Onsager's bound for Fm¹³⁺

In atomic units and in the continuum, 87 electrons around a fixed charge 100 have H = Σ (pᵢ²/2 − 100/rᵢ) + Σ 1/rᵢⱼ, with 3741 pairs. Bound the lowest energy E.

Final and intermediate bounds are rounded outwards (lower ones down, upper ones up), with their coefficients rounded in the safe direction. Gaps and percentages come from the printed numbers.

1. Bare shells. The repulsion is positive and can be dropped. The levels −5000/n², with 2n² places each, fill as 2, 8, 18, 32, 27, so E ≥ −5000·(2 + 8/4 + 18/9 + 32/16 + 27/25) = −45400.

2. Screened shells. Let v = δ/(e^(δr) − 1). Lowering the centrifugal 1/r² to v² + δv makes −100v solvable (Eckart), with levels −(100/n − nδ/2)²/2 for all ℓ < n. Once n²δ ≥ 200 a level counts as 0, which is higher. Their filled sum is at least
S = −(100 − δ/2)² − 4(50 − δ)² − 9(100/3 − 3δ/2)² − 16(25 − 2δ)² = −40000 + 3000δ − 177δ²/2, if δ ≥ 8, which unbinds n = 5 and leaves 27 of the 87 at zero energy.
A cloud with potential Q(1/r − v) turns p²/2 − 100/r into Q/100 of the screened operator plus 1 − Q/100 of the bare one, and each is filled separately.

3. Onsager's inequality. The kernel (1 − e^(−μr))/r < 1/r is positive definite, and completing its square about a potential u(r)/r with u(0) = 0 gives Σ 1/rᵢⱼ ≥ Σ u(rᵢ)/rᵢ − ½∫(u′² + u″²/μ²)dr − 87μ/2. For u = Q(1 − rv) the integral term is Q²(δ + δ³/(5μ²))(15 − π²)/36, and (15 − π²)/36 < 1/7. The best μ/δ is near (4Q²/3045)^(1/3). Here and below, the rows show the best Q from a scan of integers, and a few others.
Q = 43, μ = 1.3δ: E ≥ (43/100)S − (57/100)·45400 − (1849/7 + 1849/(35·1.3²) + 87·1.3/2)δ ≥ −43080 + 938.0δ − 38.06δ², at least −37310 for δ = 12.
Q = 65, μ = 1.8δ: E ≥ (13/20)S − (7/20)·45400 − (4225/7 + 4225/(35·1.8²) + 87·1.8/2)δ ≥ −41890 + 1230δ − 57.53δ², at least −35330 for δ = 11.
Q = 87, μ = 2.2δ: E ≥ (87/100)S − (13/100)·45400 − (7569/7 + 7569/(35·2.2²) + 87·2.2/2)δ ≥ −40710 + 1388δ − 77.00δ², at least −34460 for δ = 9.
Q = 100, μ = 2.4δ: E ≥ S − (10000/7 + 10000/(35·2.4²) + 87·2.4/2)δ ≥ −40000 + 1417δ − 88.5δ², at least −34330 for δ = 8.

4. A trial state. For this bound, take the filling 1s² 2p⁶ 2s² 3d¹⁰ 3s² 3p⁶ 4f¹⁴ 4s² 4p⁶ 4d¹⁰ 5g¹⁸ 5s² 5p⁶ 5d¹, which needn't be the atom's own. Average over determinants and drop exchange. By Newton's theorem each pair repels by at most ⟨1/r⟩ of its later member, so each subshell sees a point charge Z* and can be hydrogenic. Within a nodeless one there is a further factor 1 − C(4n, 2n)/16ⁿ, at most 5/8 for 1s, 0.73 for 2p, 0.78 for 3d, 0.81 for 4f and 0.83 for 5g. Some combination of hydrogenic 3d, 4d and 5d is orthogonal to the 3d and 4d already chosen, and serves as 5d with energy at most −Z*²/50; likewise for 2s, 3s, 3p, 4s, 4p, 4d, 5s and 5p.
1s²: Z* = 100 − 5/16 = 99.6875, energy −2·99.6875²/2 ≤ −9937
2p⁶: Z* = 100 − 2 − 2.5·0.73 = 96.175, energy −6·96.175²/8 ≤ −6937
2s²: Z* = 100 − 8 − 0.5 = 91.5, energy −2·91.5²/8 ≤ −2093
3d¹⁰: Z* = 100 − 10 − 4.5·0.78 = 86.49, energy −10·86.49²/18 ≤ −4155
3s²: Z* = 100 − 20 − 0.5 = 79.5, energy −2·79.5²/18 ≤ −702
3p⁶: Z* = 100 − 22 − 2.5 = 75.5, energy −6·75.5²/18 ≤ −1900
4f¹⁴: Z* = 100 − 28 − 6.5·0.81 = 66.735, energy −14·66.735²/32 ≤ −1948
4s²: Z* = 100 − 42 − 0.5 = 57.5, energy −2·57.5²/32 ≤ −206
4p⁶: Z* = 100 − 44 − 2.5 = 53.5, energy −6·53.5²/32 ≤ −536
4d¹⁰: Z* = 100 − 50 − 4.5 = 45.5, energy −10·45.5²/32 ≤ −646
5g¹⁸: Z* = 100 − 60 − 8.5·0.83 = 32.945, energy −18·32.945²/50 ≤ −390
5s²: Z* = 100 − 78 − 0.5 = 21.5, energy −2·21.5²/50 ≤ −18
5p⁶: Z* = 100 − 80 − 2.5 = 17.5, energy −6·17.5²/50 ≤ −36
5d¹: Z* = 100 − 86 = 14, energy −14²/50 ≤ −3.9
The sum is −29507.9, and rounding up, E ≤ −29500.

Result: −34330 ≤ E ≤ −29500. Relative to the trial state's total binding, 29500, the gaps are 53.9% (no repulsion) and 16.4% (Onsager). Screening with Q = 100 closes 69.6% of the first gap.

Uncertified slack: at Q = 100 and δ = 8 the true one-particle levels are 1s² −4608, 2s² −882, 2p⁶ −877, 3s² −228, 3p⁶ −223, 3d¹⁰ −212, 4s² −41, 4p⁶ −36, 4d¹⁰ −28, 4f¹⁴ −14, with 27 left near zero. They sum to about −20930, against S ≈ −21664, so step 2 loses 734. A numerical mean field with exchange gives −31236, which is 1736 below the trial bound. That leaves 2360 of the gap 4830 to Onsager's step and that estimate's own error.

Rescaling step 1 shows that a state with kinetic energy T has a nuclear attraction of at most 2√(45400T). In the state of energy E, T = −E ≥ 29500 by the virial theorem, and the repulsion is the attraction less 2T. That falls with T here, so ⟨Σ 1/rᵢⱼ⟩ ≤ 2√(45400·29500) − 2·29500 ≤ 14200.

Second case. Onsager's bound for Cn²⁵⁺. 87 electrons around a fixed charge 112 have H = Σ (pᵢ²/2 − 112/rᵢ) + Σ 1/rᵢⱼ, with 3741 pairs.

1. Bare shells. The levels −6272/n², with 2n² places each, fill as 2, 8, 18, 32, 27, so E ≥ −6272·(2 + 8/4 + 18/9 + 32/16 + 27/25) ≥ −56950.

2. Screened shells. Their filled sum is at least
S = −(112 − δ/2)² − 4(56 − δ)² − 9(112/3 − 3δ/2)² − 16(28 − 2δ)² = −50176 + 3360δ − 177δ²/2, if δ ≥ 8.96, which unbinds n = 5 and leaves 27 of the 87 at zero energy.

3. Onsager's inequality. The kernel (1 − e^(−μr))/r < 1/r is positive definite, and completing its square about a potential u(r)/r with u(0) = 0 gives Σ 1/rᵢⱼ ≥ Σ u(rᵢ)/rᵢ − ½∫(u′² + u″²/μ²)dr − 87μ/2. The best μ/δ is near (4Q²/3045)^(1/3).
Q = 43, μ = 1.3δ: E ≥ (43/112)S − (69/112)·56950 − (1849/7 + 1849/(35·1.3²) + 87·1.3/2)δ ≥ −54350 + 938.0δ − 33.98δ², at least −47880 for δ = 14.
Q = 65, μ = 1.8δ: E ≥ (65/112)S − (47/112)·56950 − (4225/7 + 4225/(35·1.8²) + 87·1.8/2)δ ≥ −53020 + 1230δ − 51.37δ², at least −45660 for δ = 12.
Q = 87, μ = 2.2δ: E ≥ (87/112)S − (25/112)·56950 − (7569/7 + 7569/(35·2.2²) + 87·2.2/2)δ ≥ −51690 + 1388δ − 68.75δ², at least −44690 for δ = 10.
Q = 98, μ = 2.3δ: E ≥ (7/8)S − (1/8)·56950 − (9604/7 + 9604/(35·2.3²) + 87·2.3/2)δ ≥ −51030 + 1416δ − 77.44δ², at least −44560 for δ = 9.1.

4. A trial state.
1s²: Z* = 112 − 5/16 = 111.6875, energy −2·111.6875²/2 ≤ −12474
2p⁶: Z* = 112 − 2 − 2.5·0.73 = 108.175, energy −6·108.175²/8 ≤ −8776
2s²: Z* = 112 − 8 − 0.5 = 103.5, energy −2·103.5²/8 ≤ −2678
3d¹⁰: Z* = 112 − 10 − 4.5·0.78 = 98.49, energy −10·98.49²/18 ≤ −5389
3s²: Z* = 112 − 20 − 0.5 = 91.5, energy −2·91.5²/18 ≤ −930
3p⁶: Z* = 112 − 22 − 2.5 = 87.5, energy −6·87.5²/18 ≤ −2552
4f¹⁴: Z* = 112 − 28 − 6.5·0.81 = 78.735, energy −14·78.735²/32 ≤ −2712
4s²: Z* = 112 − 42 − 0.5 = 69.5, energy −2·69.5²/32 ≤ −301
4p⁶: Z* = 112 − 44 − 2.5 = 65.5, energy −6·65.5²/32 ≤ −804
4d¹⁰: Z* = 112 − 50 − 4.5 = 57.5, energy −10·57.5²/32 ≤ −1033
5g¹⁸: Z* = 112 − 60 − 8.5·0.83 = 44.945, energy −18·44.945²/50 ≤ −727
5s²: Z* = 112 − 78 − 0.5 = 33.5, energy −2·33.5²/50 ≤ −44
5p⁶: Z* = 112 − 80 − 2.5 = 29.5, energy −6·29.5²/50 ≤ −104
5d¹: Z* = 112 − 86 = 26, energy −26²/50 ≤ −13
The sum is −38537, and rounding up, E ≤ −38530.

Result: −44560 ≤ E ≤ −38530. Relative to the trial state's total binding, 38530, the gaps are 47.8% (no repulsion) and 15.7% (Onsager). Screening with Q = 98 closes 67.3% of the first gap.

Uncertified slack: at Q = 98 and δ = 9.1 the true one-particle levels are 1s² −5835, 2s² −1158, 2p⁶ −1152, 3s² −332, 3p⁶ −327, 3d¹⁰ −315, 4s² −89, 4p⁶ −84, 4d¹⁰ −75, 4f¹⁴ −59, 5s² −22, 5p⁶ −19, 5d¹⁰ −14, 6s² −9.2, 6p⁶ −8.3, 5f¹ −7.4. They sum to about −29306, against (7/8)S − (1/8)·56950 ≈ −30681, so step 2 loses 1375. A numerical mean field with exchange gives −40707, which is 2177 below the trial bound. That leaves 2478 of the gap 6030 to Onsager's step and that estimate's own error.

Rescaling step 1 shows that a state with kinetic energy T has a nuclear attraction of at most 2√(56950T). In the state of energy E, T = −E ≥ 38530 by the virial theorem, and the repulsion is the attraction less 2T. That falls with T here, so ⟨Σ 1/rᵢⱼ⟩ ≤ 2√(56950·38530) − 2·38530 ≤ 16700.